Stretching zero-point energy of LiNC

Consider the 2 bonds of LiNC, leaving out all other motion: 1 is Li–N (1.759 Å, a = 1.48 Å⁻¹); 2 is C–N (1.171 Å, a = 2.16 Å⁻¹). With Δrᵢ a bond's extension and aᵢ its Morse parameter, let xᵢ = aᵢΔrᵢ ∈ ℝ, pᵢ = −i∂/∂xᵢ and yᵢ = 1 − exp(−xᵢ). Wilson's kinetic matrix and B3LYP/def2-TZVPP force constants, rounded and without couplings under 0.4%, give symmetric matrices g and f. In cm⁻¹, H = p·gp + y·fy, with

p·gp = 7.9p₁² + 12.2p₂² − 7.7p₁p₂,
y·fy = 20000y₁² + 93900y₂² + 1500y₁y₂.

Bound its lowest eigenvalue E. All claims are about this model, not about experiment.

Bounds, including any figure marked "at least" or "at most", are rounded outwards (lower ones down, upper ones up); within lower bounds, ε and d·η/2 are rounded up, and the bonds' energies down, while the full N is shrunk slightly. The percentages below come from the printed numbers.

Uncoupled, each bond would be a Morse oscillator with energy √(gᵢᵢfᵢᵢ) − gᵢᵢ/4, in all 395.517 + 1067.268 = 1462.785. Since |2gᵢⱼpᵢpⱼ| ≤ ε(gᵢᵢpᵢ² + gⱼⱼpⱼ²) for ε = |gᵢⱼ|/√(gᵢᵢgⱼⱼ), and likewise for f, paying for the cross terms leaves the shares (0.607, 0.607) of the gᵢᵢ and (0.982, 0.982) of the fᵢᵢ. So E ≥ 305.68 + 824.49 = 1130.17, and with one quantum in bond 1 the next level is at least 1734.36.

Completing a square with any vector field F(x) gives p·gp ≥ div F − F·g⁻¹F. Take F = N(y − η) for a matrix N with diagonal d, so that div F = Σdᵢ(1 − yᵢ), and put η = f⁻¹d/2. What remains is a quadratic form, and

E ≥ tr N − d·η/2 whenever f − Nᵀg⁻¹N ⪰ 0.

For N = diag(266.9, 916.7) that matrix has the pivots 9340, 19.0, and E ≥ 1183.6 − 3.08. The choice N = √(gf) makes the matrix vanish. Its trace is half the sum of the harmonic frequencies 724.6, 2160.1, which before their rounding is at least 1442.363. It has d = (378.83, 1063.53) and η = (0.00926, 0.00559), whose unrounded values give d·η/2 ≤ 4.727. A rounded version that passes the test exactly is N = [378.83, −246.53; −47.04, 1063.52], which gives 1437.623.

From above, take the product of exp(−bᵢ(1 − mᵢ)xᵢ + bᵢyᵢ), with b = (50.32, 87.73) and means ⟨y⟩ = m = (0.00973, 0.00562). Its energy is 728.98 (kinetic) + 728.95 (variances) + 4.94 (m·fm). Ritz's method multiplies it by polynomials in y. Each distance below is to the best opposite bound, 1437.69723 or 1437.69781, relative to the anharmonic correction 4.727.

method | bound | distance | time
N diagonal | ≥ 1180.52 | 5440% | 20 ms
N full (4 entries) | ≥ 1437.636 | 1.3% | 2 ms
degree 0 (1 function) | ≤ 1462.9 | 533% | 10 ms
degree 2 (6 functions) | ≤ 1438.32 | 13% | 10 ms
degree 4 (15 functions) | ≤ 1437.720 | 0.48% | 10 ms
degree 6 (28 functions) | ≤ 1437.6985 | 0.027% | 10 ms
degree 8 (45 functions) | ≤ 1437.69781 | 0.012% | 10 ms

Temple's inequality, with the variance 0.1719 at degree 8 and the next level's bound 1734.36, gives E ≥ 1437.69723. That beats the full N. So 1437.69723 ≤ E ≤ 1437.69781 for LiNC, and the uncoupled value is too high by at least 25.

Relative to the diagonal, bonds 1 and 2 are coupled by −0.392 in g and 0.017 in f, and their y's have correlation −0.188 in the Ritz state. Ignoring it costs at most 260 from below (N diagonal) and at most 26 from above (a product).

Gaps and ratios use the printed bounds unless stated. Intermediate decimals and uncertified values are each rounded from full precision. The final lower bound is from Temple's inequality. The rounded N that is printed proves less.